Ground-state bootstrap of a soft mode with two components

On the whole of ℝ², with ħ = 1, H = ½(p_x² + p_y²) + V and
  V = −0.5(x² + y²) + 0.25(x² + y²)² + 3x²y² + 0.5(x² + y²)³ + 2(x³ − 3xy²).
Bound the ground energy E₀ on both sides.

Bounds, including derived ones, are rounded outwards (lower ones down, upper ones up). Widths and growth factors come from the printed numbers, and keep two significant digits.

Expanded, V = 0.5x⁶ + 1.5x⁴y² + 1.5x²y⁴ + 0.5y⁶ + 0.25x⁴ + 3.5x²y² + 0.25y⁴ + 2x³ − 6xy² − 0.5x² − 0.5y². The ground state is invariant under y → −y. The partial derivatives of V are
  V_x = 3x⁵ + 6x³y² + 3xy⁴ + x³ + 7xy² + 6x² − 6y² − x
  V_y = 3x⁴y + 6x²y³ + 3y⁵ + 7x²y + y³ − 12xy − y
Stationarity, ⟨[H, O]⟩ = 0, gives
  O = xp_x: ⟨p_x²⟩ = 3⟨x⁶⟩ + 6⟨x⁴y²⟩ + 3⟨x²y⁴⟩ + ⟨x⁴⟩ + 7⟨x²y²⟩ + 6⟨x³⟩ − 6⟨xy²⟩ − ⟨x²⟩
  O = yp_y: ⟨p_y²⟩ = 3⟨x⁴y²⟩ + 6⟨x²y⁴⟩ + 3⟨y⁶⟩ + 7⟨x²y²⟩ + ⟨y⁴⟩ − 12⟨xy²⟩ − ⟨y²⟩
  O = p_x: 3⟨x⁵⟩ + 6⟨x³y²⟩ + 3⟨xy⁴⟩ + ⟨x³⟩ + 7⟨xy²⟩ + 6⟨x²⟩ − 6⟨y²⟩ − ⟨x⟩ = 0
So E₀ = ⟨ε⟩, with ε = 2x⁶ + 6x⁴y² + 6x²y⁴ + 2y⁶ + 0.75x⁴ + 10.5x²y² + 0.75y⁴ + 5x³ − 15xy² − x² − y².

Every state has ⟨O†O⟩ ≥ 0, and the ground state also has ⟨O†[H, O]⟩ ≥ 0, as O cannot lower its energy. For O = ∂_x + W, with a polynomial W, these are ⟨P⟩ ≥ 0 and ⟨N⟩ ≥ 0, where
  P = xV_x + W² − W_x, N = ½V_xx − 2WV_x + 0.5|∇W|², and likewise in the other variables.

From below:
  O = ∂_x + 0.1 + 0.8x + 0.8x² − 0.7y² + 0.7x³ + xy²: P₁ = 3.49x⁶ + 7.4x⁴y² + 4x²y⁴ + 1.12x⁵ + 0.62x³y² − 1.4xy⁴ + 2.76x⁴ + 7.48x²y² + 0.49y⁴ + 7.42x³ − 6.92xy² − 2.3x² − 1.14y² − 1.44x − 0.79
  O = ∂_y + 1.1y − 2.1xy + 0.7x²y + 0.6y³: P₂ = 3.49x⁴y² + 6.84x²y⁴ + 3.36y⁶ − 2.94x³y² − 2.52xy⁴ + 12.95x²y² + 2.32y⁴ − 16.62xy² − 0.7x² − 1.59y² + 2.1x − 1.1
  ε − 0.5P₁ − 0.5P₂ = 0.255x⁶ + 0.555x⁴y² + 0.58x²y⁴ + 0.32y⁶ − 0.56x⁵ + 1.16x³y² + 1.96xy⁴ − 0.63x⁴ + 0.285x²y² − 0.655y⁴ + 1.29x³ − 3.23xy² + 0.5x² + 0.365y² − 0.33x + 0.945
This equals 0.6 + Σ vᵀGv, where the positive pivots of G's Gaussian elimination show that it is a sum of squares:
  v = (xy², x³, y², x², x, 1), G = [0.32, 0.0905, 0.33, 0.018, −0.292, −0.218; 0.0905, 0.255, 0.084, −0.28, −0.499, 0.137; 0.33, 0.084, 0.351, 0.0315, −0.287, −0.241; 0.018, −0.28, 0.0315, 0.368, 0.508, −0.266; −0.292, −0.499, −0.287, 0.508, 1.032, −0.165; −0.218, 0.137, −0.241, −0.266, −0.165, 0.345], pivots ≈ 0.32, 0.23, 0.010, 0.013, 0.0047, 0.014
  v = (y³, x²y, xy, y), G = [0.32, 0.13, 0.65, −0.503; 0.13, 0.374, 0.478, −0.337; 0.65, 0.478, 1.48, −1.11; −0.503, −0.337, −1.11, 0.847], pivots ≈ 0.32, 0.32, 0.017, 0.0016
Hence E₀ ≥ 0.6.

From above:
  O = ∂_x + 4.1x − 0.2y² − 0.1xy²: N₃ = 0.6x⁶y² + 1.2x⁴y⁴ + 0.6x²y⁶ + 1.2x⁵y² + 2.4x³y⁴ + 1.2xy⁶ − 24.6x⁶ − 49x⁴y² − 23.2x²y⁴ + 1.6x³y² + 1.6xy⁴ − 0.7x⁴ − 46.18x²y² − 0.895y⁴ − 49.2x³ + 48.88xy² + 9.7x² + 3.17y² + 6x + 7.905
  O = ∂_y + 4.3y + 0.2xy + 0.1x²y: N₄ = −0.6x⁶y² − 1.2x⁴y⁴ − 0.6x²y⁶ − 1.2x⁵y² − 2.4x³y⁴ − 1.2xy⁶ − 27.2x⁴y² − 51.8x²y⁴ − 25.8y⁶ − 0.4x³y² − 0.4xy⁴ + 1.505x⁴ − 46.18x²y² − 1.1y⁴ + 0.02x³ + 103.64xy² + 3.95x² + 10.12y² − 5.14x + 8.745
  −ε − 0.1N₃ − 0.1N₄ + 0.04V_x = 0.46x⁶ + 1.62x⁴y² + 1.5x²y⁴ + 0.58y⁶ + 0.12x⁵ + 0.12x³y² − 0.8305x⁴ − 1.264x²y² − 0.5505y⁴ − 0.042x³ + 0.028xy² − 0.125x² − 0.569y² − 0.126x − 1.665
This equals −2.3 + Σ vᵀGv:
  v = (xy², x³, y², x², x, 1), G = [0.668, 0.417, 0, 0.046, −0.57, −0.015; 0.417, 0.46, 0.014, 0.06, −0.593, 0.011; 0, 0.014, 0.5955, 0.44, 0.029, −0.5855; 0.046, 0.06, 0.44, 0.3555, −0.032, −0.453; −0.57, −0.593, 0.029, −0.032, 0.781, −0.063; −0.015, 0.011, −0.5855, −0.453, −0.063, 0.635], pivots ≈ 0.67, 0.20, 0.59, 0.025, 0.0047, 0.030
  v = (y³, x²y, y), G = [0.58, 0.416, −0.573; 0.416, 0.786, −0.502; −0.573, −0.502, 0.602], pivots ≈ 0.58, 0.49, 0.019
Hence E₀ ≤ 2.3.

Give weight 1 to x and y and weight 3 to each momentum. Both conditions, for all O up to a total weight, and stationarity, for products of two such O, form a semidefinite program in the moments. Its least and greatest ⟨H⟩ bound E₀, and its duals are checked exactly. The width between the bounds is relative to the zero-point energy, E₀ − min V ≈ 3.34.

constraints | free moments | lower | upper | width | seconds
⟨V⟩ with position moments only | 15 | −2.1746 | none | — | 0.01
weight 3, without ⟨O†[H, O]⟩ ≥ 0 | 14 | 0.62 | none | — | 0.02
weight 3 (12 operators) | 19 | 0.62 | 2.00 | 0.41 | 0.04
weight 4 (21 operators) | 34 | 1.131 | 1.37 | 0.072 | 0.08
weight 5 (33 operators) | 52 | 1.1569 | 1.28 | 0.037 | 0.3
weight 6 (51 operators) | 70 | 1.164102 | 1.1685 | 0.0013 | 1
weight 7 (75 operators) | 97 | 1.16416163 | 1.1641640 | 7.1×10⁻⁷ | 2
weight 8 (105 operators) | 130 | 1.16416210 | 1.16416213 | 9.0×10⁻⁹ | 8

Trial states give E₀ ≤ 1.35 (Hartree product) and E₀ ≤ 1.16416212 (44 oscillator states a variable). The bootstrap's upper bound passes the first at weight 5.

With constraints left out at weight 6, each bound's distance from the opposite end of the best interval, [1.16416210, 1.16416212], grows by the factor in brackets:

restriction | lower | upper
momenta appear in no product | 1.134 (×500) | 1.88 (×170)
no product of two momenta | 1.16383 (×5.5) | 1.178 (×3.2)
⟨O†[H, O]⟩ ≥ 0 only to weight 5, stationarity kept | 1.16403 (×2.2) | 1.1702 (×1.4)
⟨O†O⟩ only to weight 5 | 1.1623 (×31) | 1.231 (×15)
no O of weight 6 acts on x | 1.1594 (×79) | 1.225 (×14)

The same constraints bound other means. The further columns are uncertified.

mean of | certified at weight 6 | a loose optimum at weight 3, without ⟨O†[H, O]⟩ ≥ 0 | Hartree product state
x | [−0.0715, −0.0665] | −0.099 | 0.061
x² | [0.3128, 0.3151] | 0.52 | 0.24
y² | [0.2711, 0.2730] | 0.48 | 0.25
x²y² | [0.06546, 0.06591] | 0.10 | 0.060
x⁴ | [0.2705, 0.2734] | 0.57 | 0.15
p_x² | [1.0269, 1.0335] | 1.09 | 1.14

O = y + 0.41xy − 0.15x²y − 0.1y³ has zero mean, ⟨O[H, O]⟩ ≤ 0.4111 and ⟨O²⟩ ≥ 0.2461, so E₁ − E₀ ≤ 1.671 (diagonalization gives 1.445). The variance of y is at least 0.271, so the dipole sum rule makes its polarizability at least 4 × 0.271² ≥ 0.293. The harmonic approximation min V + ½Σω, with min V ≈ −2.175 and ω ≈ 4.81, 5.59, gives 3.025, which is provably too high.